Two-electron density-matrix bounds for the hydroperoxide ion (HOO⁻), (14e, 9o)

The model geometry is Cs, with these bond lengths in Å: O1–O2 1.49; O1–H 0.96. Angle: H–O1–O2 99°. H is the Coulomb Hamiltonian of 14 electrons in the 9 natural orbitals of a ¹A′ CASSCF/cc-pVDZ solution, with 2 inner orbitals (2 a′) kept full. This finite model is defined by its integrals in double precision, and its lower bounds say nothing about the continuum.

Orbitals (Cs labels; main atomic weights):
1 (a″): π(O1–O2); O1 2p 65%, O2 2p 35%
2 (a′): mixed; O2 2p 72%, O1 2s 18%
3 (a′): σ(O1–O2); O1 2s 42%, O2 2s 28%
4 (a″): π*(O1–O2); O2 2p 65%, O1 2p 34%
5 (a′): mainly s; O2 2s 62%, O1 2s 22%
6 (a′): σ(O1–H); O1 2p 64%, H 1s 31%
7 (a′): σ(O1–O2); O1 2p 55%, O2 2p 40%
8 (a′): σ*(O1–O2); O2 2p 56%, O1 2p 32%
9 (a′): σ*(O1–H); H 1s 58%, O1 2p 26%

The determinant Φ with occupations |222222200⟩ lies at −150.1378 hartree. E is H's lowest singlet eigenvalue, in millihartree (mEh) from there, and −E will be called the correlation energy. How closely does each positivity condition bound E, and what does it forbid?

Energy bounds are rounded outwards (lower ones down, upper ones up). The gaps and percentages that follow come from the printed numbers, and are rounded down where marked ≥.

⟨H⟩ is linear in the one- and two-electron density matrices (the moments), so its minimum under conditions that every state obeys is a lower bound, here certified in interval arithmetic. The minimizing moments are called the optimum. With annihilators a, occupations n = a†a and their total N, ⟨B†B⟩ ≥ 0 for any linear combination B of monomials aa (D), a†a† (Q) or a†a (G). For aaa (T1) or a†aa (T2), the three-electron terms cancel in ⟨B†B + BB†⟩ ≥ 0. The moments are spin-invariant, and obey the sum rules ⟨X(N − 14)⟩ = ⟨XS_z⟩ = 0 for X = 1 or a†a. So the 14 electrons form 28 singlet and 63 triplet pairs, and the 4 holes 3 and 3. The 990 distinct moments fill blocks of these sizes.
operators | A′ | A″
D, Q, spin 0 | 31 | 14
D, Q, spin 1 | 22 | 14
G, spin 0 | 53 | 28
G, spin 1 | 53 | 28
T1, spin 1/2 | 140 | 100
T1, spin 3/2 | 42 | 42
T2, spin 1/2 | 427 | 302
T2, spin 3/2 | 182 | 142

H couples Φ by V = 226 mEh to a function with occupations |222222020⟩ that lies Δ = 1207 above it, so those two alone reach about Δ/2 − √(V² + Δ²/4) = −41. Full CI (302 ¹A′ functions) gives a state Ψ with the leading weights |222222200⟩ 0.954, |222222020⟩ 0.027, |222220202⟩ 0.0099, |222221111⟩ 0.0049, |222202220⟩ 0.00079, |222022220⟩ 0.00062 and occupations 2.000, 1.999, 1.999, 1.999, 1.998, 1.974, 1.940, 0.065, 0.027. Ψ proves E ≤ −78.5488 and is numerically exact, so a lower bound's gap to that is its own slack. Among cheaper upper bounds, CISD (76 functions) gives −76.70 and CISDT (196 functions) gives −76.98.

In the ladder, Pauli caps each spin orbital at one electron. An eigenvalue is the least value of a condition's mean square over B with coefficients of norm 1, and the last column has those below −10⁻⁵ of the next two conditions, at each optimum.
conditions | E ≥ | gap | gap over −E | seconds | eigenvalues
D | −24488 | 24409.4512 | 31076% | 0.7 | Q −5.9, G −41
D+Pauli | −17831 | 17752.4512 | 22601% | 0.9 | Q −1.0, G −12
DQ | −196.1 | 117.5512 | 150% | 0.7 | G −0.31, T1 −0.14
DG | −119.0 | 40.4512 | 51% | 1.0 | Q −0.12, T1 −0.10
DQG | −81.41 | 2.8612 | 3.6% | 1.4 | T1 −0.0027, T2 −0.0055
DQG+T1 | −80.58 | 2.0312 | 2.6% | 2.5 | T2 −0.0020
DQG+T2 | −78.6356 | 0.0868 | 0.11% | 15 | –
DQG+T1+T2 | −78.6343 | 0.0855 | 0.11% | 17 | –

D alone lets orbital 5 [mainly s] hold 5.74 electrons, and Pauli closes 27% of the D gap.

The D+Pauli optimum violates Q, for example on orbitals 5 [mainly s] and 8 [σ*(O1–O2)]. For B = a†₅↑a†₈↑, B†B = (1−n₅↑)(1−n₈↑) = 1 − n₅↑ − n₈↑ + n₅↑n₈↑ has the rounded mean 0.000 in Ψ, but −0.996 in that optimum. In all, Q closes 99.3% of the D+Pauli gap. Imposing this inequality alone gives E ≥ −17754, or 0.4% of the gain from Q. All of Q on these 2 orbitals gives E ≥ −17668, or 0.9% of that gain.

The DQ optimum violates G, for example on orbitals 6 [σ(O1–H)], 7 [σ(O1–O2)], 8 [σ*(O1–O2)] and 9 [σ*(O1–H)]. Take B₁ = a†₈↑a₇↑, B₂ = a†₇↓a₈↓ and B₃ = a†₆↑a₉↑.
rounded mean of | Ψ | DQ
B₁†B₁ = n₇↑(1−n₈↑) = n₇↑ − n₇↑n₈↑ | 0.967 | 0.939
B₂†B₂ = (1−n₇↓)n₈↓ = n₈↓ − n₇↓n₈↓ | 0.030 | 0.055
B₃†B₃ = (1−n₆↑)n₉↑ = n₉↑ − n₆↑n₉↑ | 0.013 | 0.055
B₁†B₂ = a†₇↑a₈↑a†₇↓a₈↓ = a†₇↑a†₇↓a₈↓a₈↑ | −0.162 | −0.238
B₁†B₃ = a†₇↑a₈↑a†₆↑a₉↑ = −a†₆↑a†₇↑a₉↑a₈↑ | −0.025 | −0.227
B₂†B₃ = a†₈↓a₇↓a†₆↑a₉↑ = −a†₆↑a†₈↓a₉↑a₇↓ | 0.007 | 0.000
For B = B₁ + 2B₂ + 2B₃, the last column gives ⟨B†B⟩ = 0.939 + 4×0.055 + 4×0.055 − 4×0.238 − 4×0.227 + 8×0.000 = −0.481, against 0.447 in Ψ. In all, G closes 98% of the DQ gap. Imposing this 3×3 block alone gives E ≥ −169.3, or 23% of the gain from G. All of G on these 4 orbitals gives E ≥ −92.34, or 90% of that gain.

The DG optimum violates Q, for example on orbitals 7 [σ(O1–O2)] and 8 [σ*(O1–O2)]. For B = a†₇↑a†₈↑, B†B = (1−n₇↑)(1−n₈↑) = 1 − n₇↑ − n₈↑ + n₇↑n₈↑ has the rounded mean 0.000 in Ψ, but −0.021 in that optimum. In all, Q closes 93% of the DG gap. Imposing this inequality alone gives E ≥ −112.3, or 18% of the gain from Q. All of Q on these 2 orbitals gives E ≥ −111.5, or 20% of that gain.

The DQG optimum violates T1, for example on orbitals 6 [σ(O1–H)], 7 [σ(O1–O2)], 8 [σ*(O1–O2)] and 9 [σ*(O1–H)]. Take B₁ = a₉↑a₈↑a₇↓ and B₂ = a₉↓a₉↑a₆↑ (braces are anticommutators).
rounded mean of | Ψ | DQG
{B₁†, B₁} = n₇↓n₈↑n₉↑ + (1−n₇↓)(1−n₈↑)(1−n₉↑) = 1 − n₇↓ − n₈↑ − n₉↑ + n₇↓n₈↑ + n₇↓n₉↑ + n₈↑n₉↑ | 0.0013 | 0.0013
{B₂†, B₂} = n₆↑n₉↑n₉↓ + (1−n₆↑)(1−n₉↑)(1−n₉↓) | 0.0006 | 0.0005
{B₁†, B₂} = −[n₉↑ + (1−n₉↑)]a†₇↓a†₈↑a₉↓a₆↑ = −a†₇↓a†₈↑a₉↓a₆↑ | −0.0004 | −0.0019
In the last column the cross term's size exceeds the Cauchy–Schwarz limit √(0.0013×0.0005) = 0.0008. For B = B₁ + B₂, ⟨B†B + BB†⟩ = 0.0013 + 0.0005 − 2×0.0019 = −0.0020, against 0.0011 in Ψ. In all, T1 closes 29% of the DQG gap. Imposing this 2×2 block alone gives E ≥ −81.35, or 7.2% of the gain from T1. All of T1 on these 4 orbitals gives E ≥ −81.05, or 43% of that gain.

The DQG optimum violates T2, for example on orbitals 6 [σ(O1–H)], 7 [σ(O1–O2)], 8 [σ*(O1–O2)] and 9 [σ*(O1–H)]. Take B₁ = a†₇↓a₉↑a₆↑ and B₂ = a†₉↓a₉↑a₈↑.
rounded mean of | Ψ | DQG
{B₁†, B₁} = n₆↑(1−n₇↓)n₉↑ + (1−n₆↑)n₇↓(1−n₉↑) = n₇↓ − n₆↑n₇↓ + n₆↑n₉↑ − n₇↓n₉↑ | 0.0002 | 0.0007
{B₂†, B₂} = n₈↑n₉↑(1−n₉↓) + (1−n₈↑)(1−n₉↑)n₉↓ | 0.0013 | 0.0006
{B₁†, B₂} = [n₉↑ + (1−n₉↑)]a†₆↑a†₉↓a₈↑a₇↓ = a†₆↑a†₉↓a₈↑a₇↓ | 0.0004 | 0.0019
In the last column the cross term's size exceeds the Cauchy–Schwarz limit √(0.0007×0.0006) = 0.0006. For B = B₁ − B₂, ⟨B†B + BB†⟩ = 0.0007 + 0.0006 − 2×0.0019 = −0.0025, against 0.0007 in Ψ. In all, T2 closes 97% of the DQG gap. Imposing this 2×2 block alone gives E ≥ −81.31, or 3.6% of the gain from T2. All of T2 on these 4 orbitals gives E ≥ −80.242, or 42% of that gain.

The DQG+T1 optimum violates T2, for example on orbitals 6 [σ(O1–H)], 8 [σ*(O1–O2)] and 9 [σ*(O1–H)]. Take B₁ = a†₈↓a₉↑a₆↓ and B₂ = a†₈↑a₉↑a₆↑.
rounded mean of | Ψ | DQG+T1
{B₁†, B₁} = n₆↓(1−n₈↓)n₉↑ + (1−n₆↓)n₈↓(1−n₉↑) = n₈↓ − n₆↓n₈↓ + n₆↓n₉↑ − n₈↓n₉↑ | 0.0019 | 0.0008
{B₂†, B₂} = n₆↑(1−n₈↑)n₉↑ + (1−n₆↑)n₈↑(1−n₉↑) | 0.0012 | 0.0004
{B₁†, B₂} = −[n₉↑ + (1−n₉↑)]a†₆↓a†₈↑a₈↓a₆↑ = −a†₆↓a†₈↑a₈↓a₆↑ | −0.0007 | −0.0014
In the last column the cross term's size exceeds the Cauchy–Schwarz limit √(0.0008×0.0004) = 0.0006. For B = B₁ + B₂, ⟨B†B + BB†⟩ = 0.0008 + 0.0004 − 2×0.0014 = −0.0016, against 0.0017 in Ψ. In all, T2 closes 96% of the DQG+T1 gap. Imposing this 2×2 block alone gives E ≥ −80.500, or 4.1% of the gain from T2. All of T2 on these 3 orbitals gives E ≥ −80.385, or 10% of that gain.

The optima's moments, here and above, are uncertified. In this selection, n with no arrow counts both spins.
rounded mean of | Ψ | DQG+T1+T2 | DQG+T1 | DQG | DQ
n₁ | 2.000 | 2.000 | 1.999 | 1.999 | 1.999
n₂ | 1.999 | 1.999 | 1.999 | 1.999 | 1.994
n₃ | 1.999 | 1.999 | 1.998 | 1.999 | 1.997
n₄ | 1.999 | 1.999 | 1.998 | 1.998 | 1.997
n₅ | 1.998 | 1.998 | 1.998 | 1.998 | 1.997
n₆ | 1.974 | 1.973 | 1.973 | 1.972 | 1.889
n₇ | 1.940 | 1.940 | 1.939 | 1.938 | 1.889
n₈ | 0.065 | 0.065 | 0.067 | 0.068 | 0.122
n₉ | 0.027 | 0.028 | 0.030 | 0.030 | 0.116
a†₈↑a†₈↓a₇↓a₇↑ | −0.162 | −0.162 | −0.164 | −0.165 | −0.238
a†₉↑a†₉↓a₆↓a₆↑ | −0.101 | −0.101 | −0.102 | −0.105 | −0.231
a†₈↑a†₈↓a₅↓a₅↑ | −0.028 | −0.028 | −0.030 | −0.029 | −0.035

So −78.6343 ≤ E ≤ −78.5488. CISD provably holds at least 76.70/81.41 ≥ 94.2% of the correlation energy by DQG, and 76.70/78.6343 ≥ 97.5% by DQG+T1+T2.